Bottom of the lowest band, from local energies, in a base-centred orthorhombic lattice with space group Cmcm

A particle in the infinite continuum has H = −∇² + V, where

V = 0.8 C₁ + 0.8 C₂ + 0.5 C₃
C₁ = cos x cos y
C₂ = cos x sin y sin z
C₃ = cos 2x

The coordinates are the phases bᵢ·r of the conventional cell's reciprocal basis, so ∇² = ∂x² + 0.75∂y² + 1.25∂z², with energies in units of ħ²b₁²/2m. Reciprocal vectors G = (h, j, l) have integer entries with h + j even, and |G|² = h² + 0.75j² + 1.25l². Bound the least energy E₀, which is measured from V's mean.

Bounds are rounded outwards (lower ones down, upper ones up). Percentages come from the printed numbers.

Term by term V ≥ −(0.8×1 + 0.8×1 + 0.5×1) = −2.1, and subdividing the cell proves V ≥ v = −0.821. To improve on E₀ ≥ −0.821, write H = (∇ + ∇S)†·(∇ + ∇S) + ε, with S real and periodic. Here ε = V + ∇²S − |∇S|² is the local energy of exp(−S). The first term is nonnegative and annihilates exp(−S), so min ε ≤ E₀ ≤ max ε (Barta).

Build S from C₁, C₂ and C₃. Each symmetrized wave C below has −∇²C = tC, so its coefficient in ∇Cᵢ·∇Cⱼ is that in CᵢCⱼ times (tᵢ + tⱼ − t)/2.

wave | t | size at most
C₁ | 1.75 | 1
C₂ | 3 | 1
C₃ | 4 | 1
C₄ = cos 2y | 3 | 1
C₅ = sin 2y sin z | 4.25 | 1
C₆ = cos 2z | 5 | 1
C₇ = cos 2x cos 2y | 7 | 1
C₈ = cos 2y cos 2z | 8 | 1
C₉ = cos 2x sin 2y sin z | 8.25 | 1
C₁₀ = cos 2x cos 2z | 9 | 1
C₁₁ = cos 3x cos y | 9.75 | 1
C₁₂ = cos 3x sin y sin z | 11 | 1
C₁₃ = cos 2x cos 2y cos 2z | 12 | 1
C₁₄ = cos 4x | 16 | 1

C₁² = 1/4 + (1/4) C₄ + (1/4) C₃ + (1/4) C₇, so |∇C₁|² = 7/16 + (1/16) C₄ − (1/16) C₃ − (7/16) C₇
C₁C₂ = (1/4) C₅ + (1/4) C₉, so ∇C₁·∇C₂ = (1/16) C₅ − (7/16) C₉
C₁C₃ = (1/2) C₁ + (1/2) C₁₁, so ∇C₁·∇C₃ = C₁ − C₁₁
C₂² = 1/8 − (1/8) C₄ + (1/8) C₃ − (1/8) C₆ − (1/8) C₇ + (1/8) C₈ − (1/8) C₁₀ + (1/8) C₁₃, so |∇C₂|² = 3/8 − (3/16) C₄ + (1/8) C₃ − (1/16) C₆ + (1/16) C₇ − (1/8) C₈ + (3/16) C₁₀ − (3/8) C₁₃
C₂C₃ = (1/2) C₂ + (1/2) C₁₂, so ∇C₂·∇C₃ = C₂ − C₁₂
C₃² = 1/2 + (1/2) C₁₄, so |∇C₃|² = 2 − 2 C₁₄

For S = s₁C₁ + s₂C₂ + s₃C₃, ε has mean −0.4375 s₁² − 0.375 s₂² − 2 s₃², and its terms include C₁ times 0.8 − 1.75 s₁ − 2 s₁s₃, C₂ times 0.8 − 3 s₂ − 2 s₂s₃ and C₃ times 0.5 − 4 s₃ + 0.0625 s₁² − 0.125 s₂².

The coefficients 16/35, 4/15 and 0.125 would make ∇²S cancel V. Tuned for a term-by-term estimate, S = 0.4 C₁ + 0.25 C₂ + 0.12 C₃ gives
ε = −0.1222375 + 0.004 C₁ − 0.01 C₂ + 0.0221875 C₃ + 0.00171875 C₄ − 0.0125 C₅ + 0.00390625 C₆ + 0.06609375 C₇ + 0.0078125 C₈ + 0.0875 C₉ − 0.01171875 C₁₀ + 0.096 C₁₁ + 0.06 C₁₂ + 0.0234375 C₁₃ + 0.0288 C₁₄.
The waves add up to at most 0.4357 in size, so E₀ ≥ −0.558.

Tuned for the true minimum, S = 0.32 C₁ + 0.22 C₂ + 0.11 C₃ gives
ε = −0.08715 + 0.1696 C₁ + 0.0916 C₂ + 0.06035 C₃ + 0.002675 C₄ − 0.0088 C₅ + 0.003025 C₆ + 0.041775 C₇ + 0.00605 C₈ + 0.0616 C₉ − 0.009075 C₁₀ + 0.0704 C₁₁ + 0.0484 C₁₂ + 0.01815 C₁₃ + 0.0242 C₁₄.
At (0, π, π/2), ε ≈ −0.216, and subdivision proves −0.221 ≤ ε ≤ 0.34 everywhere.

Since min ε is concave in S, it can be maximized numerically, and then proved by subdivision. The listed waves join S in order of their terms' sizes in the last ε above. The shortfall is measured from the upper end of −0.12094 ≤ E₀ ≤ −0.12093, which Ritz's method and a Schur complement give in 657 fully symmetric functions (the ground state is positive, so it has that symmetry).

waves in S | rounded coefficients of C₁, C₂, C₃ | E₀ ≥ | relative shortfall | time
C₁, C₂ and C₃ | 0.33, 0.22, 0.11 | −0.219 | 81% | 93 ms
+ C₉, C₁₁ | 0.36, 0.23, 0.12 | −0.188 | 55% | 0.3 s
+ C₇, C₁₂, C₁₄ | 0.38, 0.24, 0.12 | −0.155 | 28% | 0.7 s
+ C₄, C₅, C₆, C₈, C₁₀, C₁₃ | 0.38, 0.24, 0.12 | −0.134 | 11% | 0.4 s
+ 14 more from the previous row's ε | 0.39, 0.24, 0.12 | −0.1229 | 1.6% | 0.7 s

Second-order perturbation theory gives −0.8²×(1/4)/1.75 − 0.8²×(1/8)/3 − 0.5²×(1/2)/4 ≈ −0.1493, which is provably too low, by about 23% of |E₀|.

Scale V by λ, and compare the first row's bound and relative shortfall with those of the Schur complement on the 5 functions of least t, which lowers λV among the rest to a floor proved afresh for each λ. Barta's bounds use the unrounded coefficients.

λ | E₀ at most | floor of λV | rounded coefficients in S | Barta | Schur
0.25 | −0.00886481 | −0.206 | 0.11, 0.064, 0.031 | −0.01843 (108%) | −0.00886527 (0.0052%)
1 | −0.12093 | −0.821 | 0.33, 0.22, 0.11 | −0.219 (81%) | −0.12128 (0.29%)
4 | −1.16 | −3.29 | 0.76, 0.62, 0.33 | −1.67 (44%) | −1.29 (11%)
16 | −7.47 | −13.2 | 1.5, 1.5, 0.82 | −9.33 (25%) | −12.56 (68%)

Barta's bound is the higher only at λ = 16.